Random pinning in a harmonic kagome lattice: the zero-point energy

Atoms of mass 1 on the infinite kagome lattice (corner-sharing triangles) have one displacement x each. A site has 4 neighbours. A bond costs ½K(x_i − x_j)², with K = 1, and each site has a tether x². Independently, with probability 3/4, each tether has its stiffness multiplied by 9.
Bound the quantum ground-state energy per atom, e, with ħ = 1.

Bounds and ranges, including those in percent, are rounded outwards (lower ends down, upper ends up). Gaps and other percentages come from the printed bounds.

Let ξ = 1 or 9 be the factor on a tether's stiffness, so that ξ_k = ⟨ξᵏ⟩ = 7, 61, 547, 4921. With D the force-constant matrix in mass-weighted coordinates, e = ½ tr √D per atom. This is 1.204770 to 1.204771 if every ξ = 1, and 2.342718 to 2.342719 if every ξ = 9. It is jointly concave in the ξ's and, as a trace norm, jointly convex in their square roots. By Jensen's inequality, the uniform crystal with ξ = 7 gives e ≤ 2.1180, and that with ξ = 25/4 = ⟨√ξ⟩² gives e ≥ 2.0271. Raising one ξ lowers D^(−1/2), and with it the slope of e in any other, so e is also concave in the probability. Two pure domains thus give e ≥ 1/4 × 1.204770 + 3/4 × 2.342718 ≥ 2.0582.

At most μ₀ = 1 mode per atom can have ω > 0. The moments μ_k = tr Dᵏ per atom are sums over closed walks on the atoms. Staying has the weight (4 + 2ξ)/m, and stepping along a bond −K/m. Using one tether j times brings a factor ξ_j:
μ₁ = 4 + 2ξ₁ = 18
μ₂ = 20 + 16ξ₁ + 4ξ₂ = 376
μ₃ = 108 + 120ξ₁ + 48ξ₂ + 8ξ₃ = 8252
μ₄ = 604 + 864ξ₁ + 448ξ₂ + 32ξ₁² + 128ξ₃ + 16ξ₄ = 184300

Now 2e sums ω over the modes, and μ_k sums ω²ᵏ. By Hölder's inequality, e ≤ ½√(μ₀μ₁) ≤ 2.1214 and e ≥ ½√(μ₁³/μ₂) ≥ 1.9691. Polynomials that are nonnegative for ω ≥ 0 and have no odd power beyond ω, summed over the modes, do better:
(ω − 3)²(ω − 5)²(ω² + 16ω + 79) = ω⁶ − 83ω⁴ + 3811ω² − 15360ω + 17775 ≥ 0, so 30720e ≤ 17775μ₀ + 3811μ₁ − 83μ₂ + μ₃, or e ≤ 2.0644.
ω(ω − 3)²(ω − 5)²(79ω³ + 1264ω² + 7201ω + 15360) = 79ω⁸ − 5597ω⁶ + 145549ω⁴ − 2066175ω² + 3456000ω ≥ 0, so 6912000e ≥ 2066175μ₁ − 145549μ₂ + 5597μ₃ − 79μ₄, or e ≥ 2.0386.

Such polynomials with n double roots need the moments up to μ_2n, and the best roots are Gauss nodes. The moments are exact, from an expansion in the fluctuations of ξ with the listed number of terms.
n | μ_2n/μ_(2n−1) | terms | e ≥ | e ≤ | gap/upper bound | seconds from n − 1 to n
2 | 22.3 | 22 | 2.0487 | 2.0616 | 0.63% | 0.003
3 | 22.6 | 72 | 2.05918 | 2.06027 | 0.053% | 0.003
4 | 22.8 | 218 | 2.059894 | 2.060123 | 0.011% | 0.005
5 | 23.0 | 640 | 2.060088 | 2.060111 | 0.0011% | 0.007
6 | 23.1 | 1848 | 2.060103 | 2.060110 | 0.00034% | 0.01
In all, 2.060103 ≤ e ≤ 2.060110.

The random mixture lies 0.090% to 0.092% above two pure domains. At other probabilities, with n = 12:
probability | μ₁ | μ₂ | e ≥ | e ≤ | excess over domains
0.1 | 7.6 | 84.8 | 1.319552 | 1.319553 | 0.074% to 0.075%
0.25 | 10 | 152 | 1.491270 | 1.491271 | 0.135% to 0.136%
0.5 | 14 | 264 | 1.776334 | 1.776335 | 0.145% to 0.147%
0.9 | 20.4 | 443.2 | 2.229807 | 2.229808 | 0.039% to 0.040%